Second-order bounds on the C10–C11 π bond order in the phenothiazine radical cation

The phenothiazine radical cation, C₁₂H₉NS⁺, has the SMILES c1ccc2c(c1)Nc1ccccc1S2 when neutral, whose order numbers its heavy atoms. It is held planar, with these (y, z) in Å and their images under y → −y: C1 (3.64, −0.71), C2 (3.77, 0.70), C3 (2.63, 1.49), C4 (1.35, 0.92), C5 (1.24, −0.50), C6 (2.39, −1.30), N7 (0, −1.10), S14 (0, 1.97). Hydrogens lie on the outer bisectors, with C–H = 1.09 Å and N–H = 1.01 Å. Ĥ is the Coulomb Hamiltonian of 15 π electrons (88 more are frozen) in 10 orbitals: π₁² π₂² π₃² π₄² π₅² π₆² π₇² π₈¹ of Hartree–Fock (ROHF) in 6-31G, and the lowest 2 of the 6 virtual π combinations closest to the STO-3G space. Its rounded integrals define a finite-basis problem, not the continuum one. Energies are in Eh, with totals counted from E(ROHF) = −911.166 Eh. The spin-averaged Fock levels are π₁ −0.772 (35% on N7), π₂ −0.673, π₃ −0.650 (34% on S14), π₄ −0.584, π₅ −0.514 (17% each on C6 and C9), π₆ −0.493 (16% each on C11 and C2), π₇ −0.464, π₈ −0.312 (26% on S14), π₉ 0.024 (16% each on C5 and C8) and π₁₀ 0.068 (17% each on C12 and C3). Percentages are uncertified weights of orbitals on atoms and, below, of vectors in excitations i → a of the ROHF determinant (only the largest are listed).

ψ is the lowest of 1650 ²B₁ states (in C₂v), and A is the C10–C11 π bond order, ½(u†v + v†u) summed over spin, for their atomic p_x orbitals u and v, averaged over its C₂v images. Operators are projected on these states. Atomic orbitals are the valence STO-3G functions, projected on all valence π orbitals, inactive ones included, and Löwdin-orthogonalized. Enclose ⟨A⟩ in ψ with a width quadratic in the error of the trial states φ: configuration interaction truncated by excitation rank. A sharp floor under the second level may be used. Bounds are rounded outwards. Widths are taken from the printed bounds; other table entries, intermediate steps and diagnostics use unrounded values.

As exceptions, shares of the width and ratios quoted in the text come from the printed numbers. The bound s on the sine of φ's angle to ψ is rounded up.

The one-electron matrix of A has the rounded eigenvalues −0.136, −0.05, 0 (×6), 0.199, 0.25. Filling the unrounded ones from either end with 8 up spins and 7 down spins gives A₋ = −0.38 ≤ A ≤ A₊ = 0.9. The second ²B₁ level (94% π₇ → π₈), rounded down, is β = 0.062. A verified Cholesky factorization of Ĥ − β plus a rank-one term proves that only ψ lies below it (this step needs the whole matrix, and is not timed below). Let E and a be the means in φ, r = (Ĥ − E)φ, σ = ‖r‖ and f = (A − a)φ. By Temple and Eckart, the sine of φ's angle to ψ is at most s = σ/√(σ² + (β − E)²).

For x ⊥ φ, subtracting [Ĥ, |x⟩⟨φ| − |φ⟩⟨x|] from A leaves ⟨A⟩ unchanged since ψ is an eigenstate (the hypervirial theorem). In φ, the mean becomes a′ = a − 2⟨r, x⟩ and the spread ρ = ‖f − Kx‖, where K is Ĥ − E projected off φ. Splitting ψ along and across φ then puts ⟨A⟩ between a′ ∓ 2sρ + s²(A∓ − a′ ∓ 2σ‖x‖), and solving Kx ≈ f removes the term linear in s.

CISDTQ has E = −0.0255 and σ = 0.002381, so s = 0.002381/√(0.002381² + 0.0875²) ≈ 0.028. It has a = 0.571127, ‖f‖ = 0.1910 and ⟨r, f⟩ = 3.28×10⁻⁷. On f, K has mean 0.40414 and root mean square 0.44068, so the best multiple is x = (0.40414/0.44068²) f = 2.08 f, with ρ = 0.1910×√(1 − (0.40414/0.44068)²) ≈ 0.0762. With x minimizing ρ among m vectors f, Kf, …:
m | ms | ρ | ‖x‖ | a′ | 2sρ | lower | upper
0 | – | 0.191 | 0 | 0.571127 | 0.0104 | 0.560 | 0.582
1 | 8 | 0.0762 | 0.398 | 0.571125 | 0.00414 | 0.5662 | 0.5756
2 | 15 | 0.0379 | 0.502 | 0.571121 | 0.00206 | 0.5683 | 0.5735
4 | 22 | 0.0131 | 0.564 | 0.571119 | 0.000712 | 0.5697 | 0.5721
8 | 31 | 0.00192 | 0.582 | 0.571122 | 0.000105 | 0.5703 | 0.5715
16 | 46 | 0.000136 | 0.583 | 0.571122 | 7.40×10⁻⁶ | 0.57040 | 0.57138

At m = 16 the bounds are 0.571122 − 7.40×10⁻⁶ − 0.000740×(0.951 + 0.0028) and 0.571122 + 7.40×10⁻⁶ + 0.000740×(0.329 + 0.0028). The two terms in ρ are then 1.5% of the width, against 95% at m = 0. The last x is 36% π₄ → π₈, 28% π₆ → π₁₀ and 22% π₅ → π₉, and its largest contributions to a′ − a are −1.1×10⁻⁶ (π₄ π₅² π₆² → π₈ π₉² π₁₀²), −8.0×10⁻⁷ (π₂² π₄ π₆² → π₈ π₉² π₁₀²) and −8.0×10⁻⁷ (π₄ π₆² π₇² → π₈ π₉² π₁₀²).

Diagonalization gives 0.57112, from which these errors are counted. Each row uses the first m within 15% of its best width (before clipping to A's range), and the last column divides its width by 0.00446, the distance from ROHF's 0.57558 to the uncertified true 0.57112 (A₋ or A₊ marks a bound no better than that):
φ | dimension | σ | s | error of a | of the last a′ | width at m = 0 | m used | lower | upper | relative width
ROHF | 1 | 0.149 | 0.924 | 0.0045 | 0.0032 | 1.3 | 1 | A₋ | A₊ | 290
CIS | 17 | 0.148 | 0.921 | 0.0037 | 0.0031 | 1.3 | 1 | A₋ | A₊ | 290
CISD | 190 | 0.0333 | 0.359 | 0.00061 | 9.8×10⁻⁵ | 0.45 | 4 | 0.43 | 0.63 | 45
CISDT | 740 | 0.0207 | 0.231 | 7.7×10⁻⁵ | 2.5×10⁻⁵ | 0.25 | 8 | 0.518 | 0.591 | 16
CISDTQ | 1402 | 0.00238 | 0.0272 | 5.0×10⁻⁶ | 2.2×10⁻⁷ | 0.022 | 16 | 0.57040 | 0.57138 | 0.22

From CIS to CISDTQ, s falls 34-fold, the plain width 59-fold and the corrected one 1300-fold. The ROHF value, 0.575581, is first excluded by CISDTQ, and that proves that correlation in this space lowers ⟨A⟩ by 0.00420 to 0.00519. Of the uncertified shift, −0.00446, changes of occupation (chiefly π₅ −0.012, π₆ −0.021, π₇ −0.013, π₉ +0.030 and π₁₀ +0.021) supply −0.00412. The other −0.00034 is off-diagonal, A_pq times the density matrix, with its largest terms from π₄–π₈ (2×0.0737×(−0.0141) ≈ −0.0021) and π₂–π₆ (2×0.0895×0.00515 ≈ 0.00092).